A sum of squares for the XY model in a field on an infinite chain with third-neighbour bonds

Each site has a spin ½ with Pauli matrices X, Y, Z, and a string is a product of these. H is the sum of h over all shifts of the site numbers. Enclose the ground-state energy per site, e₀, for
  (a) h = X₁X₂ + 3X₁X₄ + 3Y₁Y₂ + 3Y₁Y₄ − 3Z₁
  (b) h = −X₁X₂ − X₁X₄ − 3Y₁Y₂ − 2Y₁Y₄ − X₁

Bounds are rounded outwards (lower ones down, upper ones up). Unless stated otherwise, percentages come from the rounded numbers as printed.

(a) Giving each term its own lowest eigenvalue, e₀ ≥ −13. The aim is to write the energy as a constant plus squares A†A, whose means cannot be negative. H is unchanged by shifts. Average the ground state over them, and write ≃ between operators that then have equal means. In A†A, two strings with real coefficients leave a cross term only if they commute, and a relative factor i reverses that. Take
  A₁ = 7 + 4X₁X₄ + Y₁Y₄ + Y₃Y₄ + 4Y₄Y₅ − Z₄ + 2iY₁X₂ − 2iY₂X₅ − 2iX₂Y₅
    A₁†A₁ = 96 + 56X₁X₄ + 14Y₁Y₄ + 14Y₃Y₄ + 56Y₄Y₅ − 14Z₄ − 8Z₁Z₄ − 16Z₁X₂X₄ + 2Y₁Y₃ + 8Y₃Y₅ − 16Y₂Y₄Z₅ + 8Z₂Z₅ ≃ 96 + 56X₁X₄ + 14Y₁Y₄ + 70Y₁Y₂ − 14Z₁ − 16Z₁X₂X₄ + 10Y₁Y₃ − 16Y₁Y₃Z₄
  A₂ = 6 + 3X₁X₂ + 6Y₁Y₄ − 3Z₁ − 4iY₁X₄ + 2iY₃X₄
    A₂†A₂ = 110 + 36X₁X₂ + 72Y₁Y₄ − 36Z₁ + 24Z₁X₂X₄ − 48Z₄ + 24Y₁Y₃Z₄ + 24X₁X₄ − 16Y₁Y₃ ≃ 110 + 36X₁X₂ + 72Y₁Y₄ − 84Z₁ + 24Z₁X₂X₄ + 24Y₁Y₃Z₄ + 24X₁X₄ − 16Y₁Y₃
Let W = 3A₁†A₁ + 2A₂†A₂, and compare it with the energy term by term:
operator | coefficient in W | in 72h
X₁X₂ | 2·36 = 72 | 72
X₁X₄ | 3·56 + 2·24 = 216 | 216
Y₁Y₂ | 3·70 = 210 | 216
Y₁Y₄ | 3·14 + 2·72 = 186 | 216
Z₁ | 3·(−14) + 2·(−84) = −210 | −216
Z₁X₂X₄ | 3·(−16) + 2·24 = 0 | 0
Y₁Y₃ | 3·10 + 2·(−16) = −2 | 0
Y₁Y₃Z₄ | 3·(−16) + 2·24 = 0 | 0
1 | 3·96 + 2·110 = 508 | 0
So 72h ≃ W − 508 + 6Y₁Y₂ + 30Y₁Y₄ − 6Z₁ + 2Y₁Y₃. As ⟨W⟩ ≥ 0 and no string's mean exceeds 1 in size, e₀ ≥ (−508 − 6 − 30 − 6 − 2)/72 = −23/3 ≥ −7.6667.

For an upper bound, take the state (unnormalized, with Z = 1 on ↑), repeated every two sites:
  7|↑↑⟩ − 6i|↑↓⟩ + 6i|↓↑⟩ + 4|↓↓⟩ on sites 2 and 5, with ⟨X₂⟩ = ⟨X₅⟩ = 0, ⟨Y₂⟩ = 132/137, ⟨Z₂⟩ = ⟨Z₅⟩ = 33/137, ⟨Y₅⟩ = −132/137, ⟨X₂X₅⟩ = −16/137, ⟨Y₂Y₅⟩ = −128/137
A term's mean is the product of its parts' means in the blocks. The terms of h and of its shift by 1 give e₀ ≤ [3·(−132/137)·(132/137) + 3·(−132/137)·(132/137) − 3·(33/137) + 3·(−16/137) + 3·(132/137)·(−132/137) + 3·(−128/137) − 3·(33/137)]/2 ≤ −6.4767.

Hence −7.6667 ≤ e₀ ≤ −6.4767, a gap of 18% of the trial energy's depth below the spectrum's mean (at 0). A ring of 12 sites gives −6.635 (uncertified). Of the unrounded lower bound's slack in that ring, in shares rounded to add up, the squares in turn hold 53%, 31%, and the leftover terms 16%.

(b) Term by term, e₀ ≥ −8. Average as before. Take
  A₁ = 4 − 4Y₂Y₅ − X₁X₅
    A₁² = 33 − 32Y₂Y₅ − 8X₁X₅ ≃ 33 − 32Y₁Y₄ − 8X₁X₅
  A₂ = 10 − 2X₁X₄ − 2Y₁Y₄ − 6Y₃Y₄ − 2X₄X₅ − 3X₄ − Y₂Y₄
    A₂² = 158 − 40X₁X₄ − 40Y₁Y₄ − 120Y₃Y₄ − 40X₄X₅ − 60X₄ − 20Y₂Y₄ − 8Z₁Z₄ + 8X₁X₅ + 12X₁ + 24Y₁Y₃ + 4Y₁Y₂ + 12Y₂Y₃ + 12X₅ ≃ 158 − 40X₁X₄ − 40Y₁Y₄ − 104Y₁Y₂ − 40X₁X₂ − 36X₁ + 4Y₁Y₃ − 8Z₁Z₄ + 8X₁X₅
Let W = A₁² + A₂²:
operator | in W | in 40h
X₁X₂ | −40 | −40
X₁X₄ | −40 | −40
Y₁Y₂ | −104 | −120
Y₁Y₄ | −32 − 40 = −72 | −80
X₁ | −36 | −40
X₁X₅ | −8 + 8 = 0 | 0
Y₁Y₃ | 4 | 0
Z₁Z₄ | −8 | 0
1 | 33 + 158 = 191 | 0
So 40h ≃ W − 191 − 16Y₁Y₂ − 8Y₁Y₄ − 4X₁ − 4Y₁Y₃ + 8Z₁Z₄. Thus e₀ ≥ (−191 − 16 − 8 − 4 − 4 − 8)/40 = −5.775.

For an upper bound, take the state, repeated every two sites:
  (1 − 6i)|↑↑⟩ + 7|↑↓⟩ + 7|↓↑⟩ + (1 + 6i)|↓↓⟩ on sites 1 and 2, with ⟨X₁⟩ = ⟨X₂⟩ = ⟨X₁X₂⟩ = 7/43, ⟨Y₁⟩ = ⟨Y₂⟩ = ⟨Y₁Y₂⟩ = 42/43
The terms of h and of its shift by 1 give e₀ ≤ [−7/43 − (7/43)·(7/43) − 3·(42/43) − 2·(42/43)·(42/43) − 7/43 − (7/43)·(7/43) − (7/43)·(7/43) − 3·(42/43)·(42/43) − 2·(42/43)·(42/43) − 7/43]/2 = −9408/1849 ≤ −5.0881.

Hence −5.775 ≤ e₀ ≤ −5.0881, a gap of 14% of the trial energy's depth below the spectrum's mean (at 0). A ring of 12 sites gives −5.160. The squares hold 9%, 42%, and the leftover terms 49%.